Relaxation rate of a kinetically constrained spin chain

In equilibrium the sites of an infinite chain independently hold 0 or 1, with probabilities 1/2 and 1/2. Site i is redrawn at rate 1 in the surroundings 0·10, 0·11, 1·00, 1·10, 1·11 (the dot is site i), and is frozen otherwise. Bound the generator's gap Δ.

All bounds are rounded outwards (lower ones down, upper ones up). The percentage width comes from the printed bounds.

Minus the generator is H = Σhᵢ, where hᵢ = g(1 − average over site i), and the rate g depends on the context, which is written with a dot for that site. A site with 11 on its right is always mobile, so that string can spread to free any site, and only constants are invariant.

On 2 free sites (in parentheses) between fixed ones, the nonzero blocks of H are
0(00,01,10,11)10 (and 4 more with this spectrum): [[1,−1,0,0], [−1,2,0,−1], [0,0,1,−1], [0,−1,−1,2]]/2, characteristic polynomial x(x − 1)(2x² − 4x + 1), eigenvalues 0, (2 − √2)/2, 1, (2 + √2)/2
0(01,10,11)00: [[1,0,−1], [0,1,−1], [−1,−1,2]]/2, eigenvalues 0, 1/2, 3/2
0(01,11)01 (and 2 more with this spectrum): [[1,−1], [−1,1]]/2, eigenvalues 0, 1

On 3 free sites, the slowest blocks of H are
0(000,001,010,011,100,101,110,111)10 (and 1 more with this spectrum): [[1,−1,0,0,0,0,0,0], [−1,2,0,−1,0,0,0,0], [0,0,2,−1,0,0,−1,0], [0,−1,−1,3,0,0,0,−1], [0,0,0,0,1,−1,0,0], [0,0,0,0,−1,2,0,−1], [0,0,−1,0,0,0,2,−1], [0,0,0,−1,0,−1,−1,3]]/2, characteristic polynomial x(x − 1)²(2x² − 4x + 1)(2x³ − 8x² + 8x − 1), eigenvalues 0, 0.145, (2 − √2)/2, 1 (×2), 1.40, …
1(000,001,010,011,100,101,110,111)00: [[1,0,0,0,−1,0,0,0], [0,1,0,−1,0,0,0,0], [0,0,2,−1,0,0,−1,0], [0,−1,−1,3,0,0,0,−1], [−1,0,0,0,2,0,−1,0], [0,0,0,0,0,1,0,−1], [0,0,−1,0,−1,0,3,−1], [0,0,0,−1,0,−1,−1,3]]/2, characteristic polynomial x(64x⁷ − 512x⁶ + 1616x⁵ − 2576x⁴ + 2200x³ − 984x² + 209x − 16), eigenvalues 0, 0.172, 0.332, 0.590, 1.12, …

Upper bounds. A test function Σₓe^(ikx)uₓ gives Δ ≤ f/S, its Dirichlet form over its variance, per site. Below, [w] is 1 where the string w occurs and 0 elsewhere. For u = [000000] at k = 0, f sums probability × rate × |change|² over one direction of each move that contributes: 00000(1→0)1 1/128 × 1/2 × 1; 1(1→0)00000 1/128 × 1/2 × 1. S is the Fourier sum of the covariances at all distances. The best few distinct bounds from each length of string, with k the best multiple of π/2 or π/3 for each u:
u | mean | covariance at distance 0, 1, … | k | S | f | Δ ≤
[0] | 1/2 | 1/4 | 0 | 1/4 | 5/32 | 5/8
[00] | 1/4 | 3/16, 1/16 | 0 | 5/16 | 3/32 | 3/10
[10] | 1/4 | 3/16, −1/16 | π | 5/16 | 3/16 | 3/5
[000] | 1/8 | 7/64, 3/64, 1/64 | 0 | 15/64 | 1/16 | 4/15
[101] | 1/8 | 7/64, −1/64, 1/64 | π | 11/64 | 3/32 | 6/11
[0000] | 1/16 | 15/256, 7/256, 3/256, 1/256 | 0 | 37/256 | 1/32 | 8/37
[00000] | 1/32 | 31/1024, 15/1024, 7/1024, 3/1024, … | 0 | 83/1024 | 1/64 | 16/83
[000000] | 1/64 | 63/4096, 31/4096, 15/4096, 7/4096, … | 0 | 177/4096 | 1/128 | 32/177
Optimizing u on 2, 3, 7, 9 sites (2, 4, 64, 256 parameters, 0.3 s) gives Δ ≤ 0.279, 0.212, 0.116, 0.102 at k = 0.

Lower bounds. Let εₘ be the least nonzero level of m consecutive terms with the worst fixed boundary. Terms more than 2 apart commute, so their products are ≥ 0, and ‖h‖ ≤ 1. Squaring the block and adding its translates, as Knabe did, then gives Δ ≥ (mεₘ − 2²)/(m − 2), which no length below makes positive. More flexibly, a semidefinite program makes Σᵢⱼhᵢhⱼ/(m − |i − j|) − γΣhᵢ/m + Y⊗1 − 1⊗Y ≥ 0 on the block, where Y acts on the excited states of m − 1 terms, within each class of strings that they connect. Over all translates Y cancels and only distant products are missing, so H² ≥ γH and Δ ≥ γ.
m | largest matrix | εₘ ≥ | that boundary | unknowns in Y | γ | seconds
3 | 8 | 0.1453 | 0…10 | 36 | fails (≈ −0.022) | 0.02
4 | 16 | 0.1114 | 0…10 | 182 | 0.0219 | 0.06
5 | 32 | 0.0889 | 0…10 | 810 | 0.0325 | 0.3
6 | 64 | 0.0751 | 0…10 | 3410 | 0.0339 | 7
7 | 128 | 0.0660 | 0…10 | – | not run | 0.07
8 | 256 | 0.0597 | 0…10 | – | not run | 0.3

What mattered at m = 5. Each version of that inequality is limited by a worst block state (uncertified), whose products at distance 0, 1, … add up to about the best γ, in units of its energy. With Y = 0 it has 8, 24, 30, 27, 11% of its energy on successive terms (averaged over degenerate states), whereas Y forces equal shares.
version | % of its energy in the leading contexts | products by distance | γ
Y = 0 | 0·11: 69, 0·10: 17, 1·11: 9, 1·10: 3, the rest: 2 | 1.000, −1.192, 0.077, 0.004, 0.002 | none
no products beyond distance 2 | 0·11: 63, 0·10: 20, 1·11: 8, 1·00: 6, the rest: 3 | 1.0000, −1.0513, 0.0689 | 0.0175
full | 0·11: 65, 0·10: 22, 1·11: 6, 1·00: 4, the rest: 3 | 1.0000, −1.0488, 0.0733, 0.0050, 0.0030 | 0.0325

So 0.0339 ≤ Δ ≤ 0.102, a width of 67% of the upper bound.